Bound states of a network with six attractive vertices and one lead

The wires are AB, BC, CD, DF, DG, EF, GH of length 1; AH, CE of length 2. A half-infinite lead starts at G. A continuous ψ has the energy ∫ψ′² + Σαψ(vertex)², with α = −3/2 at G; α = −1 at A, B and E; α = −1/2 at F and H; α = 0 at C and D. Count the levels λ = −κ² below the continuum, and bound them.

Bounds on λ and κ are rounded outwards (lower ones down, upper ones up), and for the supersolution κ coth κℓ is rounded down and κ/sinh κℓ up. Percentages and factors come from the printed bounds, and are rounded up.

For given vertex values, named after the vertices, the least energy is approached with ψ linear on the wires and nearly constant on the leads:

A²/2 + B² + 5C²/2 + 3D² + E²/2 + 3F²/2 + G²/2 + H² − 2AB − AH − 2BC − 2CD − CE − 2DF − 2DG − 2EF − 2GH
= (1/2)(A − 2B − H)² − (B + C + H)² + (1/2)(E − C − 2F)² − (1/2)(F + 2C + 2D)² + 5(C + D/5 + H/5)² + (24/5)(D − 5G/24 − H/24)² + (7/24)(G − 25H/7)² − (17/7)H².

With three negative squares, there are exactly three negative levels.

Cutting every wire at its midpoint lowers all levels, and forcing ψ = 0 at a vertex's neighbours raises the lowest. Either way, each attractive vertex is left at the centre of a star, whose κ solves one equation.

vertex | cut star | pinned star
A, E | κ[tanh(κ/2) + tanh(κ)] = 1, κ ≤ 0.888 | unbound: Σ1/ℓ = 3/2 ≥ 1
B | κ[2 tanh(κ/2)] = 1, κ ≤ 1.044 | unbound: Σ1/ℓ = 2 ≥ 1
F | κ[2 tanh(κ/2)] = 1/2, κ ≤ 0.723 | unbound: Σ1/ℓ = 2 ≥ 1/2
G | κ[1 + 2 tanh(κ/2)] = 3/2, κ ≤ 0.838 | unbound: Σ1/ℓ = 2 ≥ 3/2
H | κ[tanh(κ/2) + tanh(κ)] = 1/2, κ ≤ 0.602 | unbound: Σ1/ℓ = 3/2 ≥ 1/2

So λ₁ ≥ −1.09. No pinned star binds, though the network does.

For given vertex values, the least energy plus κ²∫ψ² is a quadratic form. Its matrix Q has the diagonal α + κ×(leads) + Σκ coth κℓ and the off-diagonals −κ/sinh κℓ. At κ = 0.77, (κ coth κℓ, κ/sinh κℓ) is (1.190, 0.908) for ℓ = 1; (0.844, 0.347) for ℓ = 2. Rounded down and applied to (50, 47, 21, 17, 26, 21, 24, 26), Q gives

A: 1.034×50 − 0.908×47 − 0.347×26 = 0.002
B: 1.380×47 − 0.908×(50 + 21) = 0.392
C: 3.224×21 − 0.908×(47 + 17) − 0.347×26 = 0.57
D: 3.570×17 − 0.908×(21 + 21 + 24) = 0.762
E: 1.034×26 − 0.347×21 − 0.908×21 = 0.529
F: 1.880×21 − 0.908×(17 + 26) = 0.436
G: 1.650×24 − 0.908×(17 + 26) = 0.556
H: 1.534×26 − 0.347×50 − 0.908×24 = 0.742

Such a positive vector with no negative row (a supersolution) makes Q positive semidefinite, so λ₁ ≥ −0.5929. In general Q has one negative pivot for each level below −κ². Take the pivots from A to H.

At κ = 0.762 they are 1.02, 0.566, 1.75, 3.09, 0.944, 0.623, 1.20, 0.0038, and at 0.761 the negative one is H's −0.016, so −0.5807 ≤ λ₁ ≤ −0.5791.
At κ = 0.509 they are 0.747, −0.059, 18.3, 3.20, 0.737, 0.120, 0.168, 0.088, and at 0.508 the negative ones are B's −0.062 and H's −0.11, so −0.2591 ≤ λ₂ ≤ −0.2580.
At κ = 0.322 they are 0.602, −0.537, 4.43, 2.89, 0.549, −0.656, 0.798, 0.00061, and at 0.321 the negative ones are B's −0.54, F's −0.66 and H's −0.0041, so −0.10369 ≤ λ₃ ≤ −0.10304.

Against those upper bounds, κ² of the deepest cut stars overstates the binding energies by at most 89%, a factor of 3.1 and a factor of 7.7, and the supersolution, with κ set just above the numerical ground state's, overstates the first by at most 2.4%.

With R the inverse of the zero-energy form's matrix, changing one α by −1/Rᵥᵥ makes that form singular, and a level passes through zero.

vertex | α | Rᵥᵥ | the count becomes
A | −1 | −20/17 | 2 for α ≥ −3/20 ≈ −0.150
B | −1 | −65/68 | 2 for α ≥ 3/65 ≈ 0.0462
C | 0 | 11/68 | 4 for α < −68/11 ≈ −6.18
D | 0 | 7/68 | 4 for α < −68/7 ≈ −9.71
E | −1 | −125/68 | 2 for α ≥ −57/125 ≈ −0.456
F | −1/2 | −10/17 | 2 for α ≥ 6/5
G | −3/2 | −31/17 | 2 for α ≥ −59/62 ≈ −0.952
H | −1/2 | −7/17 | 2 for α ≥ 27/14 ≈ 1.93